Sharing out the kinetic energy in H₁₂¹¹⁺ as an eclipsed pentagonal dumbbell

Nucleus 1 (charge 1) is at (0,0,0.6); nucleus 2 (charge 1) is at (0,0,−0.6); nuclei 3–7 (charge 1) are at height z = 1.2, 1.275 from the z axis, at azimuths 0°, 72°, …, 288°; nuclei 8–12 (charge 1) are at height z = −1.2, 1.275 from the z axis, at azimuths 0°, 72°, …, 288°. They are held fixed. An electron in ℝ³, at distances r₁, …, r₁₂ from them, has H = −½Δ − 1/r₁ − … − 1/r₁₂ in atomic units. How well do fragments of fewer than 12 nuclei bound its ground energy E from below?

Bounds are rounded outwards (lower ones down, upper ones up). Gaps, and the percentages of them closed, come from the printed bounds.

The point group D₅h makes the sites within {1,2} and {3–12} equivalent. The distances are
site | to 1,2 | to 3–12
1 | 1.2 | 1.41 (×5), 2.21 (×5)
3 | 1.41, 2.21 | 1.50 (×2), 2.4, 2.43 (×2), 2.83 (×2), 3.41 (×2)

If H is an average of Hamiltonians with charges on fewer sites, E is at least the average of their ground energies, since H's ground state is a trial state for each of these fragments. If each fragment's weight is shared among its images under D₅h, it's enough to match the total charges 2 on {1,2} and 10 on {3–12}. Single atoms do best with charge 12 each and the weights 1/6 and 5/6, which gives E ≥ −72. For more sites, a search with linear programs picks weights, and charges in steps of 0.5. Beyond pairs it skips some sets of sites, favouring the most spread out. Pairs are certified in spheroidal coordinates, larger fragments by Birman–Schwinger.

With nearest-neighbour pairs:
−½Δ − 2/r₁ − 10/r₃ (sites 1.41 apart) ≥ −51.42, weight 1
Its images average to H, so E ≥ −51.42.

With all pairs:
−½Δ − 6/r₁ − 6/r₈ (sites 2.21 apart) ≥ −20.73, weight 1/3
−½Δ − 6/r₃ − 6/r₁₀ (sites 3.41 apart) ≥ −19.76, weight 2/3
The charges add up: (1/3)(6) = 2 on {1,2}; (1/3)(6) + (2/3)(12) = 10 on {3–12}. So E ≥ −(1/3)(20.73) − (2/3)(19.76) ≥ −20.09.

With triples:
−½Δ − 4/r₁ − 4/r₈ − 4/r₁₀ (sites 2.21, 2.21, 2.43 apart) ≥ −11.76, weight 1/2
−½Δ − 4/r₃ − 4/r₅ − 4/r₁₁ (sites 2.43, 3.41, 2.83 apart) ≥ −11.38, weight 1/2
The charges add up: (1/2)(4) = 2 on {1,2}; (1/2)(8) + (1/2)(12) = 10 on {3–12}. So E ≥ −(1/2)(11.76) − (1/2)(11.38) ≥ −11.57.

With quadruples:
−½Δ − 3/r₁ − 3/r₃ − 3/r₉ − 3/r₁₁ (sites 1.41, 2.21, 2.21, 2.83, 3.41, 2.43 apart) ≥ −9.64, weight 2/3
−½Δ − 3/r₃ − 3/r₅ − 3/r₉ − 3/r₁₁ (sites 2.43, 2.83, 3.41, 2.83, 2.83, 2.43 apart) ≥ −8.10, weight 1/3
The charges add up: (2/3)(3) = 2 on {1,2}; (2/3)(9) + (1/3)(12) = 10 on {3–12}. So E ≥ −(2/3)(9.64) − (1/3)(8.10) ≥ −9.13.

All 12 nuclei together, with 17 Sturmian shells each, give −7.0799 ≤ E ≤ −7.0774 in 3.7 s. Gaps are measured from −7.0774.
fragments | site sets tried | lower | gap/(−E) | previous gap closed | added time
atoms | 2 | −72 | 917% | – | –
nearest-neighbour pairs | 2 | −51.42 | 627% | 32% | 0.3 s
all pairs | 8 | −20.09 | 184% | 71% | 0.3 s
triples | 8 | −11.57 | 63% | 65% | 10 s
quadruples | 10 | −9.13 | 29% | 54% | 17 s

By weight, the chosen pairs are 3.01 apart, against 2.29 over all 66 pairs. Searching again without one pair and its equivalents takes −20.09 to −20.33 for {1,8} and −20.33 for {3,10}. The pair bound lets each fragment choose its own state, with these uncertified moments:
state | ⟨−½Δ⟩ | ⟨1/r⟩ at 1,2 | ⟨1/r⟩ at 3–12
{1,8}, charges 6, 6 | 18.0 | 3.23 | 3.23
{3,10}, charges 6, 6 | 18.0 | – | 3.15
all 12 | 1.1 | 1.18 | 0.577
On average they pay 18.0 of kinetic energy for 38.1 of attraction, where the real state pays 1.1 for 8.2.

The nuclei repel by at least 31.80, so the −20.09 from all pairs, unlike the atoms' bound, puts this geometry above −0.5, the energy of hydrogen and 11 distant bare nuclei.